Second-order bounds on the dipole moment μ_z of germylene

Germylene, GeH₂, lies in the yz plane, with z pointing from Ge along the bisector of its two equal bonds. It has Ge–H = 1.60 Å and ∠HGeH = 91°. Ĥ is the Coulomb Hamiltonian of 6 electrons (28 more are frozen) in 6 orbitals: 8a₁² 4b₂² 9a₁² of Hartree–Fock (RHF) in cc-pVDZ, and the 3 virtual combinations closest to the STO-3G space. Its rounded integrals define a finite-basis problem, not the continuum one. Energies are in Eh, with totals counted from E(RHF) = −2076.444 Eh. The Fock levels are 8a₁ −0.673 (67% on Ge), 4b₂ −0.435 (62% on H), 9a₁ −0.337 (79% on Ge), 4b₁ 0.094 (100% on Ge), 5b₂ 0.347 (62% on Ge) and 10a₁ 0.446 (54% on Ge). Percentages are uncertified weights of orbitals on sets of like atoms and, below, of vectors in excitations i → a of the RHF determinant (only the largest are listed).

ψ is the lowest of 56 ¹A₁ states (in C₂v), and A is the dipole moment μ_z, Σqz over all charges q, about the centre of nuclear charge (in D). Operators are projected on these states. Enclose ⟨A⟩ in ψ with a width quadratic in the error of the trial states φ: the normalized Møller–Plesset wavefunctions through a given order. A sharp floor under the second level may be used. Bounds are rounded outwards. Widths are taken from the printed bounds; other table entries, intermediate steps and diagnostics use unrounded values.

As exceptions, shares of the width and ratios quoted in the text come from the printed numbers. The bound s on the sine of φ's angle to ψ is rounded up.

The one-electron matrix of A has the rounded eigenvalues −5.42, −5.16, −2.55, 0.32, 0.7, 3.72, and the frozen electrons add 8.83. Filling the unrounded ones from either end with 3 pairs gives A₋ = −17.5 ≤ A ≤ A₊ = 18.3. The second ¹A₁ level (90% 9a₁² → 4b₁²), rounded down, is β = 0.296. A verified Cholesky factorization of Ĥ − β plus a rank-one term proves that only ψ lies below it (this step needs the whole matrix, and is not timed below). Let E and a be the means in φ, r = (Ĥ − E)φ, σ = ‖r‖ and f = (A − a)φ. By Temple and Eckart, the sine of φ's angle to ψ is at most s = σ/√(σ² + (β − E)²).

For x ⊥ φ, subtracting [Ĥ, |x⟩⟨φ| − |φ⟩⟨x|] from A leaves ⟨A⟩ unchanged since ψ is an eigenstate (the hypervirial theorem). In φ, the mean becomes a′ = a − 2⟨r, x⟩ and the spread ρ = ‖f − Kx‖, where K is Ĥ − E projected off φ. Splitting ψ along and across φ then puts ⟨A⟩ between a′ ∓ 2sρ + s²(A∓ − a′ ∓ 2σ‖x‖), and solving Kx ≈ f removes the term linear in s.

Order 3 has E = −0.0402 and σ = 0.01643, so s = 0.01643/√(0.01643² + 0.3362²) ≈ 0.0489. It has a = −0.1190, ‖f‖ = 4.698 and ⟨r, f⟩ = 0.00194. On f, K has mean 0.58563 and root mean square 0.58821, so the best multiple is x = (0.58563/0.58821²) f = 1.69 f, with ρ = 4.698×√(1 − (0.58563/0.58821)²) ≈ 0.440. With x minimizing ρ among m vectors f, Kf, …:
m | ms | ρ | ‖x‖ | a′ | 2sρ | lower | upper
0 | – | 4.70 | 0 | −0.1190 | 0.459 | −0.7 | 0.4
1 | 0.2 | 0.440 | 7.95 | −0.1256 | 0.0430 | −0.22 | −0.03
2 | 0.6 | 0.177 | 8.06 | −0.1300 | 0.0173 | −0.19 | −0.06
4 | 1 | 0.0597 | 8.09 | −0.1336 | 0.00583 | −0.182 | −0.083
8 | 2 | 0.00206 | 8.11 | −0.1346 | 0.000201 | −0.177 | −0.089
16 | 2 | 5.27×10⁻⁷ | 8.11 | −0.1346 | 5.14×10⁻⁸ | −0.177 | −0.090

At m = 4 the bounds are −0.1336 − 0.00583 − 0.00238×(17.37 + 0.27) and −0.1336 + 0.00583 + 0.00238×(18.43 + 0.27). The two terms in ρ are then 12% of the width, against 83% at m = 0. The last x is 49% 4b₂ → 5b₂ and 43% 9a₁ → 10a₁, and its largest contributions to a′ − a are −0.015 (9a₁ → 10a₁), 0.013 (4b₂ → 5b₂) and −0.0099 (9a₁² → 4b₁²).

Diagonalization gives −0.13582, from which these errors are counted. Each row uses the first m within 15% of its best width, and the last column divides its width by 0.0754, the distance from RHF's −0.0604 to the uncertified true −0.1358 (A₋ or A₊ marks a bound no better than that):
φ | dimension | σ | s | error of a | of the last a′ | width at m = 0 | m used | lower | upper | relative width
RHF | 1 | 0.201 | 0.563 | 0.075 | 0.061 | 24 | 2 | −8 | 8 | 210
order 1 | 20 | 0.0760 | 0.225 | 0.060 | 0.017 | 6.1 | 2 | −1.2 | 1.0 | 29
order 2 | 52 | 0.0341 | 0.102 | 0.032 | 0.0046 | 2.4 | 4 | −0.33 | 0.08 | 5.4
order 3 | 56 | 0.0164 | 0.0489 | 0.017 | 0.0012 | 1.1 | 4 | −0.182 | −0.083 | 1.3
order 4 | 56 | 0.00819 | 0.0244 | 0.0085 | 0.00031 | 0.49 | 8 | −0.146 | −0.124 | 0.29
order 6 | 56 | 0.00212 | 0.00631 | 0.0021 | 2.0×10⁻⁵ | 0.13 | 8 | −0.1366 | −0.1350 | 0.021
order 8 | 56 | 0.000578 | 0.00172 | 0.00052 | 1.3×10⁻⁶ | 0.033 | 8 | −0.13589 | −0.13576 | 0.0017

From order 1 to order 8, s falls 130-fold, the plain width 180-fold and the corrected one 17000-fold. The RHF value, −0.060382, is first excluded by order 3, and order 8 proves that correlation in this space lowers ⟨A⟩ by 0.07537 to 0.07551 D. ⟨A⟩ is negative, as order 3 is the first to prove. Of the uncertified shift, −0.0754, changes of occupation (chiefly 4b₂ −0.027, 9a₁ −0.040, 4b₁ +0.035, 5b₂ +0.030 and 10a₁ +0.025) supply −0.0045. The other −0.0709 is off-diagonal, A_pq times the density matrix, with its largest terms from 9a₁–10a₁ (2×2.36×(−0.0197) ≈ −0.093), 4b₂–5b₂ (2×2.70×0.0129 ≈ 0.070) and 8a₁–9a₁ (2×3.34×(−0.00839) ≈ −0.056).

Changing Ge–H from 1.60 Å, with new orbitals, order 8 gives:
Ge–H | RHF | range | s | m | ρ | a′ | lower | upper
1.40 Å | 0.71 | [−15.9, 17.6] | 0.0019 | 8 | 0.0022 | 0.61631 | 0.61623 | 0.61638
1.90 Å | −1.346 | [−19.5, 19.6] | 0.0022 | 8 | 0.00089 | −1.30963 | −1.30972 | −1.30953
2.20 Å | −2.604 | [−21.3, 21] | 0.0038 | 8 | 0.0024 | −2.28802 | −2.28831 | −2.28768
2.60 Å | −4.029 | [−23.5, 23.2] | 0.0085 | 8 | 0.0045 | −3.0269 | −3.0285 | −3.0249

So ⟨A⟩ falls at each step from 1.40 Å to 2.60 Å, and it has opposite signs at 1.40 Å and 1.60 Å.